Bounds on the spread of a π₃ hole in 2-cyanonaphthalene

2-Cyanonaphthalene, C₁₁H₇N, has the SMILES N#Cc1ccc2ccccc2c1, whose order numbers its heavy atoms. It is held planar, with these (y, z) in Å: N1 (−0.68, 4.76), C2 (−0.39, 3.64), C3 (−0.02, 2.25), C4 (1.36, 1.89), C5 (1.72, 0.56), C6 (0.74, −0.47), C7 (1.08, −1.85), C8 (0.10, −2.81), C9 (−1.27, −2.45), C10 (−1.64, −1.13), C11 (−0.65, −0.10), C12 (−1.00, 1.27). Hydrogens lie on the outer bisectors, with C–H = 1.09 Å. Ĥ is the Coulomb Hamiltonian of 8 of its 12 valence π electrons (72 electrons in all are frozen) in 8 orbitals: π₃² π₄² π₅² π₆² of Hartree–Fock (RHF) in 6-31G, and the lowest 4 of the 6 virtual π combinations closest to the STO-3G space. Its rounded integrals define a finite-basis problem, not the continuum one. Energies are in eV, with totals counted from E(RHF) = −474.908 Eh. The Fock levels are π₃ −12.21 (19% on N1), π₄ −11.03, π₅ −9.20, π₆ −8.38 (18% each on C10 and C7), π₇ 3.58 (22% on C12), π₈ 4.65 (26% on C4), π₉ 7.09 and π₁₀ 8.27 (20% on C5). Percentages are uncertified weights of orbitals on atoms and, below, of vectors in excitations i → a of the RHF determinant (only the largest are listed).

ψ is the lowest of 1764 ¹A′ states (in Cs). An electron is suddenly removed from π₃. Bound the probability F(t) that the ion is left less than t above ψ, from k Lanczos steps on the normalized hole state. Their diagonal and off-diagonal elements a_k and b_k are fixed by its first 2k energy moments (ψ comes from an untimed, verified diagonalization). Bounds are rounded outwards. Widths are taken from the printed bounds; other table entries, intermediate steps and diagnostics use unrounded values.

The π₃ spin orbital has occupation 0.9877, and its hole spreads over 2352 ²A″ states with mean a₁ = 12.430, against Koopmans' 12.21. The variance, b₁² = 2.201², is 23% π₅ π₆ → π₈, 13% π₅² → π₇ and 7.4% π₄ π₆ → π₉. By Cantelli, F(8) ≤ 2.201²/(2.201² + 4.430²) < 0.199 and F(20) ≥ 7.570²/(2.201² + 7.570²) > 0.921.

With a₂ = 19.547 and b₂ = 4.541, the orthonormal polynomials at t = 14 are p₁ = 1.570/2.201 = 0.7133 and p₂ = (−5.547×0.7133 − 2.201)/4.541 = −1.3560. So a line at 14 can hold at most 1/(1 + 0.7133² + 1.3560²) ≈ 0.299. It does so when the Lanczos matrix is extended to 3×3 with the diagonal element 14 − 4.541×0.7133/(−1.3560) ≈ 16.4, which gives the rounded weights 0.6729 at 11.3, 0.2987 at 14 and 0.0284 at 23.1. By the Chebyshev–Markov–Stieltjes inequalities, its weight below t, without and with that line, encloses the true one: F(14) is in [0.672, 0.972]. No gap is needed.

The chain goes on with (a, b) = (28.7, 7.7), (32.8, 11.3), …, and 32 steps take 99 ms. The table bounds F(t), and its last row the most that any cell of a fine partition of the energy axis can hold:
t | k = 1 | k = 2 | k = 4 | k = 8 | k = 16 | k = 32
8 | [0, 0.199] | [0, 0.038] | [0, 0.002] | [0, 0.001] | [0, 0.001] | [0, 0.001]
10 | [0, 0.451] | [0, 0.179] | [0, 0.017] | [0, 0.002] | [0, 0.001] | [0, 0.001]
11 | [0, 0.704] | [0, 0.509] | [0, 0.128] | [0, 0.016] | [0, 0.003] | [0, 0.001]
12 | [0, 0.964] | [0.008, 0.949] | [0.355, 0.901] | [0.745, 0.883] | [0.851, 0.878] | [0.873, 0.875]
13 | [0.062, 1] | [0.410, 0.966] | [0.799, 0.907] | [0.860, 0.887] | [0.872, 0.880] | [0.874, 0.875]
14 | [0.337, 1] | [0.672, 0.972] | [0.849, 0.915] | [0.869, 0.894] | [0.874, 0.886] | [0.880, 0.884]
16 | [0.724, 1] | [0.835, 0.985] | [0.872, 0.949] | [0.875, 0.937] | [0.880, 0.913] | [0.882, 0.893]
20 | [0.921, 1] | [0.922, 1] | [0.951, 0.999] | [0.960, 0.997] | [0.967, 0.994] | [0.976, 0.989]
any one line | ≤ 1 | ≤ 0.95 | ≤ 0.90 | ≤ 0.88 | ≤ 0.88 | ≤ 0.88

Diagonalization (uncertified) finds the main lines 0.87 at 11.66 (81% π₃ hole), 0.036 at 16.84 (19% π₄ π₆ → π₇), 0.022 at 16.94 (24% π₄ π₆ → π₇) and 0.018 at 18.45 (24% π₄² → π₇). By k = 32, at least 12% of the π₃ hole is provably outside its strongest line.

For each hole, the same bounds on F at a window's two ends bound the weight in it:
hole | occupation | a₁ | b₁ | k | heaviest Ritz line | window | weight in it
π₃ | 0.988 | 12.43 | 2.20 | 32 | 0.874 at 11.66 | 10 to 14 | [0.880, 0.883]
π₄ | 0.979 | 11.39 | 2.22 | 32 | 0.933 at 10.85 | 9 to 13 | [0.932, 0.934]
π₅ | 0.973 | 9.67 | 2.14 | 32 | 0.966 at 9.28 | 7 to 11 | [0.965, 0.966]
π₆ | 0.963 | 8.96 | 2.48 | 32 | 0.961 at 8.47 | 6 to 10 | [0.960, 0.961]